Temple and Schur bounds for Fe₄ as a sulfide-bridged cubane

Sites 1, 2, 3 are Fe³⁺ (s = 5/2); site 4 is Fe²⁺ (s = 2). H = Σ J Sᵢ·Sⱼ over 6 bonds (model values, cm⁻¹):
J = 250 on 3–4
J = 230 on 2–4
J = 200 on 1–2, 1–3, 1–4, 2–3
Bound E(S), the lowest energy of total spin S, and find the ground state's spin.

Bounds are rounded outwards (lower ones down, upper ones up), and the squared elements w and the terms of Schur's sum are rounded up. Errors and differences come from the printed numbers.

With S(…) summing spins, H is H₀ = 200 S₂·S₃ + 230 S(2,3)·S₄ + 200 S₁·S(2,3,4) plus V = 20 S₃·S₄. If S(2,3) and S(2,3,4) have spins a and b, H₀ has Kambe's levels ε = −15 a(a+1) + 15 b(b+1) + 100 S(S+1) − 3315. Also 20 S₃·S₄ ≥ −20×2×(5/2 + 1) = −140.

By Weyl, a sector's nth level is at least its nth ε − 140; ρ is this bound for n = 2. Its first Kambe state has ⟨H⟩ = η ≥ E, where each bond of V adds J × projection factors × the dot product of the groups it joins. V's squared elements w to other states follow from 6j symbols, and only nonzero ones are listed. Temple gives E ≥ η − Σw/(ρ − η) if η < ρ. The Schur complement gives E ≥ L if L < ρ and Σ w/(ε − 140 − L) ≤ η − L.

S = 1/2, 10 multiplets: (a, b) = (5, 3) at ε = −3510, (4, 2) at −3450, (4, 3) at −3360, (3, 2) at −3330, …
  η = −3510 + 20×(1/2)×(−12) = −3630, and ρ = −3590.
  To (4, 3) at −3360: w = 20²×11/6 < 733.4
  Temple: E ≥ −3630 − 733.4/40 ≥ −3648.34.
  Schur: L = −3635.42 works, as 733.4/135.42 ≤ 5.416 ≤ 5.42.

S = 3/2, 17 multiplets: (a, b) = (5, 3) at ε = −3210, (4, 2) at −3150, (3, 1) at −3090, (5, 4) at −3090, …
  η = −3210 + 20×(1/2)×(−12) = −3330, and ρ = −3290.
  To (4, 3) at −3060: w = 20²×11/6 < 733.4
  Temple: E ≥ −3330 − 733.4/40 ≥ −3348.34.
  Schur: L = −3335.42 works, as 733.4/135.42 ≤ 5.416 ≤ 5.42.

Diagonalization certifies −3633.7223 ≤ E(1/2) ≤ −3633.7222. Errors from that upper end, relative to η − E ≈ −3630 + 3633.7222 = 3.7222, with Schur and Ritz keeping the lowest Kambe states exactly:
  Weyl: ≥ −3650 (437%)
  Temple: ≥ −3648.34 (393%)
  1 to 2 states: ≥ −3635.42 (46%), ≤ −3630 (100%)
  3 states: ≥ −3633.773 (1.4%), ≤ −3633.60 (3.3%)
  6 states: ≥ −3633.7235 (0.035%), ≤ −3633.7192 (0.081%)
Second-order perturbation theory, −3630 − 733.4/150 ≈ −3634.89, is too low by 31% of η − E.

For other spins Weyl gives E(5/2) ≥ −2850 from (5, 3), E(7/2) ≥ −2150 from (5, 3), E(9/2) ≥ −1250 from (5, 3), and no less for the rest. So S = 1/2 is lowest, by between −3335.42 + 3633.7222 = 298.3022 and −3330 + 3633.7223 = 303.7223 cm⁻¹.